Which of P, Q, G, T1 and T2 are needed: 9 electrons in 7 orbitals of the radical cation of formic anhydride

C₂H₂O₃⁺, the radical cation of formic anhydride (SMILES O=COC=O, with its heavy atoms numbered from the left). It lies in the yz plane. Bond lengths in Å: O1–C2, C4–O5 1.18. We keep 9 electrons in 7 delocalized ROHF/6-31G orbitals of the doublet, named by their main parts, and freeze the other 28. Filled in the mean field: 1 = sp(O5), 2 = πx(O1–C2) + πx(C4–O5), 3 = πx(O1–C2) − πx(C4–O5), 4 = p(O1) − p(O5). Half filled: 5 = p(O1) + p(O5). Empty: 6 = πx*(O1–C2) + πx*(C4–O5), 7 = πx*(O1–C2) − πx*(C4–O5).

H = Σ h_pq E_pq + ½ Σ (pq|rs)(E_pq E_rs − δ_qr E_ps), where E_pq = a_p†a_q + b_p†b_q, and a and b annihilate up and down electrons. Our bounds are for this finite model, defined by these rounded integrals, with h_pq = h_qp, (pq|rs) = (qp|rs) = (rs|pq) and all others zero. Repulsion integrals under 6 were replaced by their mean field. All energies are in millihartree.
h11 = −4997, h22 = −4013, h33 = −3946, h44 = −4212, h55 = −4020, h66 = −3141, h77 = −2933, h14 = 28, h15 = 147, h23 = 378, h26 = 181, h27 = −506, h36 = −562, h37 = 135, h45 = 401, h67 = 233
(11|11) = 893, (11|22) = 431, (11|33) = 420, (11|44) = 472, (11|55) = 467, (11|66) = 339, (11|77) = 314, (22|22) = 429, (22|33) = 423, (22|44) = 420, (22|55) = 416, (22|66) = 367, (22|77) = 348, (33|33) = 419, (33|44) = 411, (33|55) = 408, (33|66) = 372, (33|77) = 354, (44|44) = 482, (44|55) = 473, (44|66) = 348, (44|77) = 329, (55|55) = 477, (55|66) = 348, (55|77) = 331, (66|66) = 393, (66|77) = 386, (77|77) = 394
(12|12) = 41, (13|13) = 38, (14|14) = 56, (15|15) = 54, (16|16) = 24, (17|17) = 18, (23|23) = 208, (24|24) = 16, (25|25) = 14, (26|26) = 74, (27|27) = 68, (34|34) = 13, (35|35) = 14, (36|36) = 88, (37|37) = 64, (45|45) = 221, (46|46) = 7, (56|56) = 7, (57|57) = 6, (67|67) = 163
(11|14) = −42, (11|15) = −41, (11|23) = −208, (11|26) = −105, (11|27) = 101, (11|36) = 114, (11|37) = −80, (11|45) = −224, (11|67) = −127, (22|14) = 6, (22|15) = −11, (22|27) = 62, (22|36) = 70, (33|15) = −9, (33|27) = 53, (33|36) = 60, (44|15) = −8, (44|27) = 71, (44|36) = 81, (55|14) = 12, (55|15) = −16, (55|27) = 73, (55|36) = 82, (66|15) = −6, (66|27) = −8, (66|36) = −11, (77|27) = −22, (77|36) = −25
(12|13) = −39, (12|16) = −30, (12|17) = 26, (13|16) = 29, (13|17) = −25, (14|15) = −47, (14|23) = 31, (14|26) = 13, (14|37) = 9, (14|45) = 35, (14|67) = 20, (15|23) = 15, (15|26) = 9, (15|37) = 8, (15|45) = 16, (15|67) = 8, (16|17) = −21, (23|26) = 69, (23|37) = 43, (23|45) = 181, (23|67) = 150, (24|35) = 14, (24|47) = 7, (24|56) = 9, (25|34) = 13, (25|46) = 8, (25|57) = 8, (26|37) = 67, (26|45) = 78, (27|36) = 77, (34|46) = 8, (34|57) = 7, (35|47) = 7, (35|56) = 9, (37|45) = 56, (37|67) = −19, (45|67) = 116

We want the energy E of the lowest doublet to within 1.5. In which order should the standard conditions be added, and which make others redundant? The variational 2-RDM (two-electron reduced density matrix) lower bound, or bootstrap, is a semidefinite program. Its unknowns are the one- and two-body moments (expectation values), and it minimizes ⟨H⟩ under conditions that the true state meets. The moments that it finds, the minimizer, need not be those of any state. They can be taken real, and averaged over spin rotations and the changes of orbitals' signs that leave H unchanged. For an open shell, averaging over rotations makes the program smaller but the bound weaker. They obey the sum rules ⟨N⟩ = 9, ⟨E_pq N⟩ = 9⟨E_pq⟩ and ⟨S²⟩ = ¾. The usual conditions are ⟨O†O⟩ ≥ 0 for every O that removes two electrons (the P condition), adds two (Q) or moves one (G), and each splits into a singlet and a triplet block by the spin of O. We start with P alone. We leave aside doublet T2, which is by far the largest block. At each step we try several further conditions, and keep the cheapest that meets the target, or else the cheapest that gains at least half as much as the best.

For orbital 1, say, α1 = a1†a1, β1 = b1†b1, α1′ = 1 − α1, n1 = E11, m1 = 2 − n1, q1 = n1 − 1, S1 is its spin, and z1, s1 and d1 project on zero, single and double occupation. A configuration lists the number of electrons in each orbital. The upper bound comes from a truncated configuration-interaction (CI) trial state, here multireference CISD (up to two electrons moved from 2222100 or 2121210), at −23409.676. Its main configurations, with their weights rounded down, are 2222100 92.4%, 2121210 1.9%, 2112111 1.8%, 2202120 0.90%, 2211201 0.73%, 2212110 0.52%. We build several such states with the help of full CI, which is affordable here, and pick one with a small error. Full CI also guides the search, by showing how much is left to gain. Numbers are computed in floating point unless they are called proved. Proved bounds are rounded outwards. Unproved energies and gains can be off by 1 in their last digit, as we round them so that they add up. Working uses the printed numbers, an expectation value given without working uses the unrounded moments, and a 0 may be a small number rounded.

Step 1. P alone gives −31489.147, which leaves a gap of 8079.471. We show a few of the moments, rounded, in units of 10⁻³. We mostly pick ones that differ a lot from the trial state's, or that a test below depends on.
moment | meaning | trial state | minimizer
m1 | holes in sp(O5) | 1 | −2375
z1 | sp(O5) empty | 0 | −3375
m1m2 | holes in sp(O5) times holes in orbital 2 | 0 | 7222
m1m3 | holes in sp(O5) times holes in orbital 3 | 0 | 6375
S1·S2 | spin correlation of sp(O5) and orbital 2 | 0 | −1359
E32 | an electron from orbital 2 to orbital 3 | 0 | 1995
E62 | an electron from orbital 2 to orbital 6 | −1 | 786
Against the trial state, the minimizer changes the terms of H that move no electrons by −2081.02. Among the others, it saves most on moving an electron from orbital 2 to orbital 3 (−4551.87).

To find the numbered tests, we scan thousands of simple inequalities at the minimizer, and pick a few that it breaks, favouring short ones with a large estimated gain.

(1) This tests the spins and occupations of sp(O5) with the G operators u = α1′ and v = β1′.
⟨u†u⟩ = ⟨α1′⟩ = ⟨½ m1⟩ = ½(−2375) = −1187.5, which is already impossible
⟨v†v⟩ = ⟨β1′⟩ = ⟨½ m1⟩ = ½(−2375) = −1187.5, which is already impossible
⟨u†v⟩ = ⟨α1′β1′⟩ = ⟨z1⟩ = −3375
For O = u + v, ⟨O†O⟩ = −1187.5 + (−1187.5) + 2(−3375) = −9125, which is impossible. The trial state gives 1.7.

Erdahl's T1 condition is ⟨O†O + OO†⟩ ≥ 0 for any sum O of products of three annihilators. The three-body terms cancel. T2 is like T1, but for products of a creator followed by two annihilators. Doublet or quartet limits O to that spin.
A condition's cost is its number of Lagrange multipliers: one for an equation or inequality, and r(r + 1)/2 for each spin block with r rows, which makes 3724 for P, Q and G. Its least eigenvalue is that of its matrix at the current minimizer, in the moments' units, with a row for each distinct product of operators. Its gain is the rise in the bound when we add it and solve again.
condition | cost | least eigenvalue | gain
singlet Q | 406 | −3497 | 5167.294
triplet Q | 231 | −1250 | 4406.969
singlet G | 1225 | −15738 | 7978.336
triplet G | 1225 | −7745 | 5439.086
doublet T1 | 6328 | −3498 | 6626.470
quartet T1 | 630 | −1250 | 3930.656
quartet T2 | 10878 | −7745 | 7393.464
We keep triplet Q, and the gap falls to 3672.502.

Step 2.
moment | meaning | trial state | minimizer
m1 | holes in sp(O5) | 1 | −1010
z1 | sp(O5) empty | 0 | −1989
m1m3 | holes in sp(O5) times holes in orbital 3 | 0 | 933
S2·S4 | spin correlation of orbital 2 and orbital 4 | −2 | −720
E32 | an electron from orbital 2 to orbital 3 | 0 | 69

(2) X = m3 − 2 m1 − 2 takes integer values, so X² ≥ X.
⟨X⟩ = ⟨m3 − 2 m1 − 2⟩ = 486 − 2(−1010) − 2000 = 506
⟨X²⟩ = ⟨4 + 12 m1 − 3 m3 + 8 z1 + 2 z3 − 4 m1m3⟩ = 4000 + 12(−1010) − 3(486) + 8(−1989) + 2(−5) − 4(933) = −29232
⟨½X(X − 1)⟩ = ½(−29232) − ½(506) = −14869, which is impossible. The trial state gives 2906.

(3) This tests a diagonal element of T2 on sp(O5) and orbital 3, with u = b3†a1b1, writing (u,v) for ⟨u†v + vu†⟩.
(u,u) = ⟨α1β1β3′ + α1′β1′β3⟩ = ⟨½ m3 + z1 − ½ m1m3⟩ = ½(486) + (−1989) − ½(933) = −2212.5, which is impossible. The trial state gives 29.1.

condition | cost | least eigenvalue | gain
singlet Q | 406 | −2017 | 3290.777
singlet G | 1225 | −3682 | 3576.782
triplet G | 1225 | −2251 | 2210.932
doublet T1 | 6328 | −1164 | 2553.890
quartet T1 | 630 | −180 | 504.521
quartet T2 | 10878 | −2229 | 3139.279
We keep singlet Q, and the gap falls to 381.725.

Step 3.
moment | meaning | trial state | minimizer
n6 | electrons in orbital 6 | 74 | 848
q5n7 | excess electrons in orbital 5 times electrons in orbital 7 | 9 | 981
S3·S7 | spin correlation of orbital 3 and orbital 7 | −3 | −432
E54E67 | electrons from orbital 4 to orbital 5 and from orbital 7 to orbital 6 | 13 | −398
E54E76 | electrons from orbital 4 to orbital 5 and from orbital 6 to orbital 7 | 12 | −1652

(4) This tests the amplitude for moving two electrons from orbitals 4 and 7 to orbitals 5 and 6 with the G operators u = a4†a6 and v = a5†a7.
⟨u†u⟩ = ⟨α4′α6⟩ = ⟨¼ m4n6 − ⅓ S4·S6⟩ = ¼(−199) − ⅓(259) ≈ −136, which is already impossible
⟨v†v⟩ = ⟨α5′α7⟩ = ⟨¼ n7 − ¼ q5n7 − ⅓ S5·S7⟩ = ¼(579) − ¼(981) − ⅓(298) ≈ −200, which is already impossible
⟨u†v⟩ = ⟨−a5†a6†a7a4⟩ = ⟨−⅙ E54E67 + ⅙ E64E57⟩ = −⅙(−398) + ⅙(389) ≈ 131
For O = u − v, ⟨O†O⟩ = −136 + (−200) − 2(131) = −598, which is impossible. The trial state gives 20.9.

(5) This tests the amplitude for moving two electrons from orbitals 4 and 6 to orbitals 5 and 7 with the T1 operators u = a3a4a6, v = a3a5a7 and w = a2a4a7.
(u,u) = ⟨α3α4α6 + α3′α4′α6′⟩ = ⟨½ n6 + ¼ m3m4 − ¼ m3n6 − ¼ m4n6 + ⅓ S3·S4 + ⅓ S3·S6 + ⅓ S4·S6⟩ = 301
(v,v) = ⟨α3α5α7 + α3′α5′α7′⟩ = ⟨¼ m3 + ¼ n7 − ¼ m3q5 − ¼ m3n7 + ¼ q5n7 + ⅓ S3·S5 + ⅓ S3·S7 + ⅓ S5·S7⟩ = 329
(w,w) = ⟨α2α4α7 + α2′α4′α7′⟩ = ⟨½ n7 + ¼ m2m4 − ¼ m2n7 − ¼ m4n7 + ⅓ S2·S4 + ⅓ S2·S7 + ⅓ S4·S7⟩ = −62, which is already impossible
(u,v) = ⟨a5†a7†a6a4⟩ = ⟨⅙ E54E76 − ⅙ E74E56⟩ = −508
(u,w) = ⟨a2†a7†a6a3⟩ = ⟨⅙ E23E76 − ⅙ E73E26⟩ = 0
(v,w) = ⟨a3†a5†a4a2⟩ = ⟨⅙ E32E54 − ⅙ E52E34⟩ = −69
For O = 2u + 2v + w, (O,O) = 4(301) + 4(329) + (−62) + 8(−508) + 4(0) + 4(−69) = −1882, which is impossible. The trial state gives 84.

condition | cost | least eigenvalue | gain
singlet G | 1225 | −1069 | 363.022
triplet G | 1225 | −554 | 34.917
doublet T1 | 6328 | −348 | 335.905
quartet T1 | 630 | −249 | 204.366
quartet T2 | 10878 | −666 | 255.757
The last addition has cut the gain of triplet G from 2210.932 to 34.917. We keep quartet T1, and the gap falls to 177.359.

Step 4.
moment | meaning | trial state | minimizer
n6 | electrons in orbital 6 | 74 | 612
n7 | electrons in orbital 7 | 42 | 489
m2n7 | holes in orbital 2 times electrons in orbital 7 | 35 | 478
m3q5 | holes in orbital 3 times excess electrons in orbital 5 | 10 | 248
E54E76 | electrons from orbital 4 to orbital 5 and from orbital 6 to orbital 7 | 12 | −544
Against the trial state, the minimizer changes the terms of H that move no electrons by +473.36. Among the others, it saves most on moving two electrons from orbitals 4 and 6 to orbitals 5 and 7 (−129.00), then a pair from orbital 4 to orbital 5 (−76.23), then two electrons from orbitals 4 and 7 to orbitals 5 and 6 (−72.92).

(6) This tests the amplitude for moving two electrons from orbitals 2 and 6 to orbitals 3 and 7 with the T1 operators u = a2a6b7, v = a2b6a7 and w = a3a7b7.
(u,u) = ⟨α2α6β7 + α2′α6′β7′⟩ = ⟨½ m2 − ¼ m2n6 − ¼ m2n7 + ¼ n6n7 + ⅓ S2·S6 − ⅓ S2·S7 − ⅓ S6·S7⟩ = 6
(v,v) = ⟨α2β6α7 + α2′β6′α7′⟩ = ⟨½ m2 − ¼ m2n6 − ¼ m2n7 + ¼ n6n7 − ⅓ S2·S6 + ⅓ S2·S7 − ⅓ S6·S7⟩ = −16, which is already impossible
(w,w) = ⟨α3α7β7 + α3′α7′β7′⟩ = ⟨½ m3 + d7 − ½ m3n7⟩ = 43
(u,v) = ⟨−a6†b7†b6a7⟩ = ⟨⅔ S6·S7⟩ = 44
(u,w) = ⟨a3†a7†a6a2⟩ = ⟨⅙ E32E76 − ⅙ E72E36⟩ = −66
(v,w) = ⟨−a3†b7†b6a2⟩ = ⟨−⅓ E32E76 − ⅙ E72E36⟩ = 44
For O = u − v + w, (O,O) = 6 + (−16) + 43 − 2(44) + 2(−66) − 2(44) = −275, which is impossible. The trial state gives 18.7.

(7) An odd number of electrons in orbitals 3 and 4 leaves a net spin. With Y = m3 + m4 − 2 q5 − 1 and T = S3 − S4, Y + 2Tz is odd, so its square is at least 1, and averaging over rotations gives 3Y² + 4T² ≥ 3.
⟨Y²⟩ = ⟨5 − m3 − m4 + 4 q5 + 2 z3 + 2 z4 − 4 s5 + 2 m3m4 − 4 m3q5 − 4 m4q5⟩ = 5000 − 321 − 259 + 4(−110) + 2(197) + 2(153) − 4(720) + 2(91) − 4(248) − 4(258) = −42
⟨T²⟩ = ⟨¾ s3 + ¾ s4 − 2 S3·S4⟩ = ¾(−73) + ¾(−47) − 2(4) = −98
⟨3Y² + 4T² − 3⟩ = 3(−42) + 4(−98) − 3000 = −3518, which is impossible. The trial state gives 308.

condition | cost | least eigenvalue | gain
singlet G | 1225 | −499 | 167.005
triplet G | 1225 | −143 | 15.013
doublet T1 | 6328 | −278 | 140.063
quartet T2 | 10878 | −241 | 81.273
We keep singlet G, and the gap falls to 10.354.

Step 5. The unit is now 10⁻⁴.
moment | meaning | trial state | minimizer
s5 | orbital 5 singly occupied | 9707 | 8838
z4 | orbital 4 empty | 0 | 363
m4n7 | holes in orbital 4 times electrons in orbital 7 | 90 | 544
S4·S7 | spin correlation of orbital 4 and orbital 7 | 10 | 118
E54² | a pair from orbital 4 to orbital 5 | 0 | −821

(8) This tests the amplitude for moving two electrons from orbitals 2 and 6 to orbitals 3 and 7 with the T1 operators u = a3b4a7, v = a2b4a6 and w = a3a4b7.
(u,u) = ⟨α3β4α7 + α3′β4′α7′⟩ = ⟨½ n7 + ¼ m3m4 − ¼ m3n7 − ¼ m4n7 − ⅓ S3·S4 + ⅓ S3·S7 − ⅓ S4·S7⟩ = 16
(v,v) = ⟨α2β4α6 + α2′β4′α6′⟩ = ⟨½ n6 + ¼ m2m4 − ¼ m2n6 − ¼ m4n6 − ⅓ S2·S4 + ⅓ S2·S6 − ⅓ S4·S6⟩ = 175
(w,w) = ⟨α3α4β7 + α3′α4′β7′⟩ = ⟨½ n7 + ¼ m3m4 − ¼ m3n7 − ¼ m4n7 + ⅓ S3·S4 − ⅓ S3·S7 − ⅓ S4·S7⟩ = −1, which is already impossible
(u,v) = ⟨a3†a7†a6a2⟩ = ⟨⅙ E32E76 − ⅙ E72E36⟩ = −127
(u,w) = ⟨−a4†b7†b4a7⟩ = ⟨⅔ S4·S7⟩ = 78
(v,w) = 0
For O = 2u + v − w, (O,O) = 4(16) + 175 + (−1) + 4(−127) − 4(78) − 2(0) = −582, which is impossible. The trial state gives 165.

(9) The spin of orbital 4 can't pair fully with orbitals 2 and 5 at once. They have spin j ≤ 1, and its product with a spin ½ is at least −(j + 1)/2. So S4·(S2 + S5) ≥ −s4.
⟨s4 + S2·S4 + S4·S5⟩ = −206 + (−24) + (−1) = −231, which is impossible. The trial state gives 271.

condition | cost | least eigenvalue | gain
triplet G | 1225 | −205 | 3.827
doublet T1 | 6328 | −233 | 4.882
quartet T2 | 10878 | −225 | 4.702
We keep triplet G, and the gap falls to 6.527.

We stop here, at our limit of five steps.

The bound falls short of the target.

T2′ extends T2 by letting each of its two squares add its own single annihilators, on any of the same orbitals, to O.
We are left with singlet P, triplet P, triplet Q, singlet Q, quartet T1, singlet G and triplet G, which cost 4354 and leave 6.527. For comparison, P, Q and G leave 7.710, and all nine blocks leave 4.897. Adding all of T2′ to those, at a cost of 74781, would leave 1.738.

For the member of the multiplet with Sz = S, which S₊ annihilates, instead of the average over rotations, P, Q and G alone would cost 10675 and leave an energy gap of 5.596.

For the conditions that we kept, the Lagrange multipliers write H as a constant plus terms with nonnegative expectation values (a sum-of-squares certificate, too long to print). Rounding them and the trial state, checking in exact arithmetic and rounding the result outwards proves −23416.204 ≤ E ≤ −23409.675.
Evaluating the certificate in the trial state shows where the remaining gap is, rounded so as to add up: 0.218 in singlet P, 0.225 in triplet Q, 0.987 in singlet Q, 0.302 in quartet T1, 4.056 in singlet G and 0.739 in triplet G. The other condition has under 0.001. Full CI gives −23410.438, so 0.762 of the gap is the trial state's own error.